Relaxation rate of a facilitated spin chain with a softened constraint

In equilibrium the sites of an infinite chain independently hold 0 or 1, with probabilities 2/3 and 1/3. Site i is redrawn at rate 1 if at least one of the sets {i − 1, i + 1}, {i + 1, i + 2} and {i + 1, i + 3} holds only 1's, and at rate 1/20 otherwise. Bound the generator's gap Δ.

All bounds are rounded outwards (lower ones down, upper ones up). The percentage width comes from the printed bounds, as does the percentage after “at least”, which is rounded down.

Minus the generator is H = Σhᵢ, where hᵢ = g(1 − average over site i), and the rate g depends on the context, which is written with a dot for that site. Comparison with independent sites gives Δ ≥ 1/20.

On 2 free sites (in parentheses) between fixed ones, the nonzero blocks of H are
0(00,01,10,11)000 (and 1 more with this spectrum): [[2,−1,−1,0], [−2,3,0,−1], [−2,0,3,−1], [0,−2,−2,4]]/60, eigenvalues 0, 1/20 (×2), 1/10
0(00,01,10,11)010 (and 5 more with this spectrum): [[2,−1,−1,0], [−2,22,0,−20], [−2,0,3,−1], [0,−40,−2,42]]/60, characteristic polynomial x(20x − 1)(600x² − 660x + 41), eigenvalues 0, 1/20, (33 − √843)/60, (33 + √843)/60
0(00,01,10,11)100 (and 1 more with this spectrum): [[2,−1,−1,0], [−2,22,0,−20], [−2,0,22,−20], [0,−40,−40,80]]/60, characteristic polynomial x(30x − 11)(30x² − 52x + 3), eigenvalues 0, (26 − √586)/30, 11/30, (26 + √586)/30
0(00,01,10,11)101 (and 5 more with this spectrum): [[21,−20,−1,0], [−40,60,0,−20], [−2,0,22,−20], [0,−40,−40,80]]/60, characteristic polynomial x(x − 1)(60x² − 123x + 25), eigenvalues 0, 0.229, 1, 1.82

On 3 free sites, the slowest blocks of H are
0(000,001,010,011,100,101,110,111)000 (and 1 more with this spectrum): [[3,−1,−1,0,−1,0,0,0], [−2,4,0,−1,0,−1,0,0], [−2,0,4,−1,0,0,−1,0], [0,−2,−2,24,0,0,0,−20], [−2,0,0,0,4,−1,−1,0], [0,−2,0,0,−2,24,0,−20], [0,0,−2,0,−2,0,5,−1], [0,0,0,−40,0,−40,−2,82]]/60, characteristic polynomial x(20x − 1)(10x − 1)(1800x² − 840x + 47)(36000x³ − 67800x² + 11060x − 407), eigenvalues 0, 1/20, 0.0544, (14 − √102)/60, 1/10, …
0(000,001,010,011,100,101,110,111)010 (and 1 more with this spectrum): [[3,−1,−1,0,−1,0,0,0], [−2,23,0,−20,0,−1,0,0], [−2,0,4,−1,0,0,−1,0], [0,−40,−2,62,0,0,0,−20], [−2,0,0,0,4,−1,−1,0], [0,−2,0,0,−2,24,0,−20], [0,0,−2,0,−2,0,5,−1], [0,0,0,−40,0,−40,−2,82]]/60, eigenvalues 0, 1/20, 0.0641, (33 − √843)/60, 0.116, …

Upper bounds. A test function Σₓe^(ikx)uₓ gives Δ ≤ f/S, its Dirichlet form over its variance, per site. Below, [w] is 1 where the string w occurs and 0 elsewhere. For u = [0000] at k = 0, f sums probability × rate × |change|² over one direction of each move that contributes: 000(1→0)000 64/2187 × 1/30 × 16; 000(1→0)001 32/2187 × 1/30 × 9; 000(1→0)01 16/729 × 1/30 × 4; 000(1→0)100 32/2187 × 1/30 × 1; 000(1→0)101 16/2187 × 2/3 × 1; 000(1→0)11 8/729 × 2/3 × 1; 100(1→0)000 32/2187 × 1/30 × 9; 100(1→0)001 16/2187 × 1/30 × 4; 100(1→0)01 8/729 × 1/30 × 1; 10(1→0)000 16/729 × 1/30 × 4; 10(1→0)001 8/729 × 1/30 × 1; 1(1→0)000 8/243 × 1/30 × 1. S is the Fourier sum of the covariances at all distances, and both come from unrounded values. The best few distinct bounds from each length of string, with k the best multiple of π/2 or π/3 for each u:
u | mean | covariance at distance 0, 1, … | k | S | f | Δ ≤
[0] | 2/3 | 2/9 | 0 | 2/9 | 221/3645 | 221/810
[00] | 4/9 | 20/81, 8/81 | 0 | 4/9 | 37/729 | 37/324
[10] | 2/9 | 14/81, −4/81 | π | 22/81 | 16/405 | 8/55
[000] | 8/27 | 152/729, 80/729, 32/729 | 0 | 376/729 | 544/10935 | 68/705
[100] | 4/27 | 92/729, −16/729, −16/729 | π/2 | 124/729 | 227/10935 | 0.123
[0000] | 16/81 | 1040/6561, 608/6561, 320/6561, 128/6561 | 0 | 3152/6561 | 100/2187 | 75/788
[00000] | 32/243 | 0.114, 0.0704, 0.0412, 0.0217, … | 0 | 0.398 | 0.0397 | 0.0998
[000000] | 64/729 | 0.0801, 0.0508, 0.0313, 0.0183, … | 0 | 0.308 | 0.0330 | 0.108
Optimizing u on 2, 3, 7, 9 sites (2, 4, 64, 256 parameters, 0.5 s) gives Δ ≤ 0.110, 0.0949, 0.0778, 0.0769 at k = 0.

Lower bounds. Let εₘ be the least nonzero level of m consecutive terms with the worst fixed boundary. Terms more than 3 apart commute, so their products are ≥ 0, and ‖h‖ ≤ 1. Squaring the block and adding its translates, as Knabe did, then gives Δ ≥ (mεₘ − 3²)/(m − 3), which no length below makes positive. More flexibly, a semidefinite program makes Σᵢⱼhᵢhⱼ/(m − |i − j|) − γΣhᵢ/m + Y⊗1 − 1⊗Y ≥ 0 on the block, where Y acts on the excited states of m − 1 terms, within each class of strings that they connect. Over all translates Y cancels and only distant products are missing, so H² ≥ γH and Δ ≥ γ.
m | largest matrix | εₘ ≥ | that boundary | unknowns in Y | γ | seconds
4 | 16 | 1/20 | 0…000 | 448 | fails (≈ −0.032) | 0.1
5 | 32 | 1/20 | 0…000 | 1920 | 0.0636 | 2
6 | 64 | 1/20 | 0…000 | 7936 | 0.0731 | 73
7 | 128 | 0.049999 | 0…000 | – | not run | 0.1
8 | 256 | 0.049999 | 0…000 | – | not run | 0.7

What mattered at m = 5. Each version of that inequality is limited by a worst block state (uncertified), whose products at distance 0, 1, … add up to about the best γ, in units of its energy. With Y = 0 it has 55, 6, 7, 29, 3% of its energy on successive terms (averaged over degenerate states), whereas Y forces equal shares.
version | % of its energy in the leading contexts | products by distance | γ
Y = 0 | 0·101: 50, 0·100: 18, 0·000: 6, 0·001: 4, the rest: 22 | 0.617, −0.097, 0.089, −0.870, 0.070 | none
no products beyond distance 3 | 0·000: 21, 0·100: 15, 0·101: 12, 0·010: 9, the rest: 43 | 0.3030, −0.1300, 0.0225, −0.1661 | 0.0293
full | 0·000: 33, 0·100: 12, 0·010: 10, 1·000: 9, the rest: 36 | 0.2273, −0.1084, 0.0076, −0.0781, 0.0152 | 0.0636

So 0.0731 ≤ Δ ≤ 0.0769, a width of 4.9% of the upper bound. The level ε₈ ≤ 0.050001, with ≈0, ≈0, ≈0, ≈0, ≈0, ≈0, ≈0, 100% of its energy on successive terms (averaged over its degenerate states), lies at least 31% below Δ: the ends put it inside the bulk gap.